Anticommutation bounds for the Ising–Dzyaloshinskii–Moriya model on a sawtooth chain of 4 triangles

With Pauli matrices X, Y, Z on 9 sites, H is the sum of
2ZᵢZⱼ + XᵢYⱼ − YᵢXⱼ on i–j = 1–2, 1–3, 2–3, 3–4, 3–5, 4–5, 5–6, 5–7, 6–7, 7–8, 7–9, 8–9
Bound its lowest eigenvalue E₀.

Bounds, including those on the stars' eigenvalues, are rounded outwards (lower ones down, upper ones up). Percentages come from the printed bounds.

The 36 terms alone give E₀ ≥ −12×2 − 24×1 = −48. If strings P anticommute in pairs, (Σ cP)² = Σ c². Split H into such groups, and add up their minima:
  2Z₁Z₂ − Y₁X₃ + X₂Y₃ ≥ −√6
  X₁Y₂ + 2Z₂Z₃ ≥ −√5
  −Y₁X₂ + 2Z₁Z₃ − Y₂X₃ ≥ −√6
  X₁Y₃ + X₃Y₄ + 2Z₃Z₅ ≥ −√6
  2Z₃Z₄ − Y₃X₅ + X₄Y₅ ≥ −√6
  −Y₃X₄ + X₃Y₅ + 2Z₄Z₅ ≥ −√6
  −Y₄X₅ − Y₅X₆ + 2Z₅Z₇ ≥ −√6
  2Z₅Z₆ + X₅Y₇ − Y₆X₇ ≥ −√6
  X₅Y₆ − Y₅X₇ + 2Z₆Z₇ ≥ −√6
  X₆Y₇ + 2Z₇Z₈ + X₇Y₉ ≥ −√6
  X₇Y₈ − Y₇X₉ + 2Z₈Z₉ ≥ −√6
  −Y₇X₈ + 2Z₇Z₉ − Y₈X₉ ≥ −√6
  X₈Y₉ ≥ −1
So E₀ ≥ −11×√6 − √5 − 1 ≥ −30.181.

Halving some terms between two groups does better:
  Z₁Z₂ + 0.5X₁Y₃ − 0.5Y₂X₃ ≥ −√1.5
  Z₁Z₂ − 0.5Y₁X₃ + 0.5X₂Y₃ ≥ −√1.5
  0.5X₁Y₂ + Z₁Z₃ + 0.5X₂Y₃ ≥ −√1.5
  0.5X₁Y₂ − 0.5Y₁X₃ + Z₂Z₃ ≥ −√1.5
  −0.5Y₁X₂ + Z₁Z₃ − 0.5Y₂X₃ ≥ −√1.5
  −0.5Y₁X₂ + 0.5X₁Y₃ + Z₂Z₃ ≥ −√1.5
  Z₃Z₄ + 0.5X₃Y₅ − 0.5Y₄X₅ ≥ −√1.5
  Z₃Z₄ − 0.5Y₃X₅ + 0.5X₄Y₅ ≥ −√1.5
  0.5X₃Y₄ + Z₃Z₅ + 0.5X₄Y₅ ≥ −√1.5
  0.5X₃Y₄ − 0.5Y₃X₅ + Z₄Z₅ ≥ −√1.5
  −0.5Y₃X₄ + Z₃Z₅ − 0.5Y₄X₅ ≥ −√1.5
  −0.5Y₃X₄ + 0.5X₃Y₅ + Z₄Z₅ ≥ −√1.5
  Z₅Z₆ + 0.5X₅Y₇ − 0.5Y₆X₇ ≥ −√1.5
  Z₅Z₆ − 0.5Y₅X₇ + 0.5X₆Y₇ ≥ −√1.5
  0.5X₅Y₆ + Z₅Z₇ + 0.5X₆Y₇ ≥ −√1.5
  0.5X₅Y₆ − 0.5Y₅X₇ + Z₆Z₇ ≥ −√1.5
  −0.5Y₅X₆ + Z₅Z₇ − 0.5Y₆X₇ ≥ −√1.5
  −0.5Y₅X₆ + 0.5X₅Y₇ + Z₆Z₇ ≥ −√1.5
  Z₇Z₈ + 0.5X₇Y₉ − 0.5Y₈X₉ ≥ −√1.5
  Z₇Z₈ − 0.5Y₇X₉ + 0.5X₈Y₉ ≥ −√1.5
  0.5X₇Y₈ + Z₇Z₉ + 0.5X₈Y₉ ≥ −√1.5
  0.5X₇Y₈ − 0.5Y₇X₉ + Z₈Z₉ ≥ −√1.5
  −0.5Y₇X₈ + Z₇Z₉ − 0.5Y₈X₉ ≥ −√1.5
  −0.5Y₇X₈ + 0.5X₇Y₉ + Z₈Z₉ ≥ −√1.5
So E₀ ≥ −24×√1.5 ≥ −29.394.

Or split H into stars, each with half of each of one site's bonds. Their lowest eigenvalues are at least −2.733 for {1,2,4,6,8,9} and −4.606 for {3,5,7}, so E₀ ≥ −30.216.

From above, take a stabilizer state with Z₁Z₂ = X₁Y₂ = Z₃Z₄ = X₃Y₄ = Z₆Z₇ = X₆Y₇ = Z₈Z₉ = X₈Y₉ = −1. Then Y₁X₂ = Z₁Z₂·X₁Y₂ = +1, Y₃X₄ = Z₃Z₄·X₃Y₄ = +1, Y₆X₇ = Z₆Z₇·X₆Y₇ = +1 and Y₈X₉ = Z₈Z₉·X₈Y₉ = +1. The other 24 terms average 0, as each anticommutes with one of these (Z₁Z₃ with X₁Y₂, X₁Y₃ with Z₁Z₂, Y₁X₃ with Z₁Z₂, Z₂Z₃ with X₁Y₂, X₂Y₃ with Z₁Z₂, Y₂X₃ with Z₁Z₂, Z₃Z₅ with X₃Y₄, X₃Y₅ with Z₃Z₄, …). So E₀ ≤ −4×2 − 8×1 = −16.

Diagonalization certifies −19.95536 ≤ E₀ ≤ −19.95535. Relative to that upper bound, the groups are 47% off, the stars 51% and the stabilizer state 20%. A moment bound minimizes ⟨H⟩ requiring only ⟨O†O⟩ ≥ 0, for O in the span of 1 and:
  the 27 single Paulis (180 moments after symmetry): E₀ ≥ −32.785, 64% off
  the 36 terms, knowing only which anticommute (Lovász): E₀ ≥ −29.019, 45% off
  the terms, with their true products (474 moments, 0.1 s): E₀ ≥ −21.735, 8.9% off
  + all strings on a site or bond (1902 moments, 2 s): E₀ ≥ −20.875, 4.6% off

Uncertified means of each type of term:
term | Lovász | last relaxation | a ground state
ZZ | −0.829 | −0.333 | −0.319
XY | −0.380 | −0.537 | −0.512
YX | 0.380 | 0.537 | 0.512